Building a superpotential for the Lennard-Jones (10,6) potential in four dimensions, one function at a time

In the continuum in four dimensions, H = −∇² + V(r) (ħ = 1, mass ½), with V(r) = 1000(3/(2r¹⁰) − 5/(2r⁶)). Bound the lowest level E with ℓ = 0 and with ℓ = 2 by factorizing H. Errors are relative to the binding energy.

Bounds are rounded outwards (lower ones down, upper ones up); bounds on L may have an extra margin. Errors come from the printed numbers, unless stated otherwise.

For ℓ = 0 and any φ(r), let A = d/dr − 3/(2r) + φ. On reduced radial functions H = A†A + L, where L = V + φ′ + 3φ/r − φ², so E ≥ inf L (Barta), as A†A ≥ 0. If the solution of Au = 0 has a finite norm and energy, it gives the upper bound ⟨L⟩. Maximizing inf L is a convex problem. Of 30 candidate terms, each step adds the one that does best and can be rounded and proved in interval arithmetic, with near ties going to the shorter formula. A few of the others, picked by rank, are compared with it, using unrounded and uncertified optima. The tables give each step's bounds, L at a few radii, and the time to round and prove the lower bound. Errors are measured from the middle of the node count's interval.

1. Alone, a constant leaves an error of 20%. Using r e^(−4r²) instead would make it about the same, and using r/(25 + r²) instead would make it about the same. With φ = 1, L = 1500/r¹⁰ − 2500/r⁶ + 3/r − 1 ≥ −999, tightest at r ≈ 1.0.
2. Adding r e^(−4r²) removes 98% of the error. That gain would be 91% as large with e^(−5r), 36% with r/√(0.04 + r²) and 9.4% with 1/√r. With φ = 22.7 − 1319r e^(−4r²), L = 1500/r¹⁰ − 2500/r⁶ + 68.1/r − 515.29 − 5276e^(−4r²) + 59882.6r e^(−4r²) + 10552r²e^(−4r²) − 1739761r²e^(−8r²) ≥ −838.1, tightest at r ≈ 0.98 and 1.1.
3. Adding 1/r⁵ removes 29% of the error. That gain would be 38% as large with r e^(−5r), 35% with r/√(4 + r²) and 27% with 1/r³. With φ = 28 − 621r e^(−4r²) − 18.16/r⁵, L = 1170.2144/r¹⁰ − 2463.68/r⁶ + 1016.96/r⁵ + 84/r − 784 − 22554.72e^(−4r²)/r⁴ − 2484e^(−4r²) + 34776r e^(−4r²) + 4968r²e^(−4r²) − 385641r²e^(−8r²) ≥ −837.1, tightest at r ≈ 0.98 and 1.1.
4. Adding e^(−2r) removes 99.5% of the error. That gain would be 99.7% as large with r/√(0.25 + r²). With φ = 28.77 + 31.3r e^(−4r²) − 38.367/r⁵ + 54.414e^(−2r), φ′ = 31.3(1 − 8r²)e^(−4r²) + 191.835/r⁶ − 108.828e^(−2r) and L ≥ −834.645, tightest at r ≈ 0.97 and 1.1.

A validated node count gives −834.633141 < E < −834.633140.
step | lower | error | upper | error | L(0.9) | L(0.97) | L(1) | L(1.1) | time
1 | −999 | 20% | ∞ | – | −400 | −965 | −998 | −831 | 20 ms
2 | −838.1 | 0.42% | ∞ | – | −764.5 | −837.8 | −837.4 | −837.8 | 40 ms
3 | −837.1 | 0.30% | −834.537 | 0.012% | −787.5 | −836.9 | −836.5 | −836.3 | 50 ms
4 | −834.645 | 0.0014% | −834.6331368 | 4.4×10⁻⁷% | −834.569 | −834.643 | −834.639 | −834.644 | 0.2 s

Refitting without one term multiplies the final unrounded error by 590 (a constant), 6.8 (r e^(−4r²)), 280 (1/r⁵) and 230 (e^(−2r)). At step 4 the dual optimum (uncertified), the lowest-energy distribution that these terms can't rule out, puts probabilities 0.0003, 0.4821 and 0.5176 at r ≈ 0.7411, 0.9707 and 1.084. Its ⟨r⟩ ≈ 1.03 and ⟨V⟩ ≈ −914 compare with the true 1.03 and −913.

For ℓ = 2, L = V + φ′ + 7φ/r − φ².

1. Alone, r/(25 + r²) leaves an error of 19%. Using r/√(25 + r²) instead would make it about the same, and using r e^(−0.04r²) instead would make it about the same. With φ = 101r/(25 + r²), L = 1500/r¹⁰ − 2500/r⁶ + 808/(25 + r²) − 10403r²/(25 + r²)² ≥ −985, tightest at r ≈ 1.0.
2. Adding r e^(−4r²) removes 49% of the error. That gain would be 72% as large with e^(−5r). With φ = 307r/(25 + r²) − 624r e^(−4r²), L = 1500/r¹⁰ − 2500/r⁶ + 2456/(25 + r²) − 94863r²/(25 + r²)² − 4992e^(−4r²) + 4992r²e^(−4r²) + 383136r²e^(−4r²)/(25 + r²) − 389376r²e^(−8r²) ≥ −907, tightest at r ≈ 1.0 and 5.1.
3. Adding e^(−2r) removes 96% of the error. That gain would be about as large with r e^(−2r). With φ = 294r/(25 + r²) − 1493r e^(−4r²) + 121.2e^(−2r), φ′ = −294(5 + r)(r − 5)/(25 + r²)² + 1493(8r² − 1)e^(−4r²) − 242.4e^(−2r) and L ≥ −830, tightest at r ≈ 0.96 and 1.1.

A validated node count gives −827.02 < E < −827.01.
step | lower | error | upper | error | L(0.9) | L(0.97) | L(1) | L(1.1) | time
1 | −985 | 19% | ∞ | – | −384 | −951 | −984 | −820 | 20 ms
2 | −907 | 9.7% | ∞ | – | −472 | −887 | −907 | −788 | 60 ms
3 | −830 | 0.36% | ∞ | – | −784.0 | −829.8 | −828.5 | −829.1 | 0.1 s

At step 3 the dual optimum (uncertified), the lowest-energy distribution that these terms can't rule out, puts probabilities 0.4518 and 0.5482 at r ≈ 0.9670 and 1.081. Its ⟨r⟩ ≈ 1.03 and ⟨V⟩ ≈ −915 compare with the true 1.03 and −913.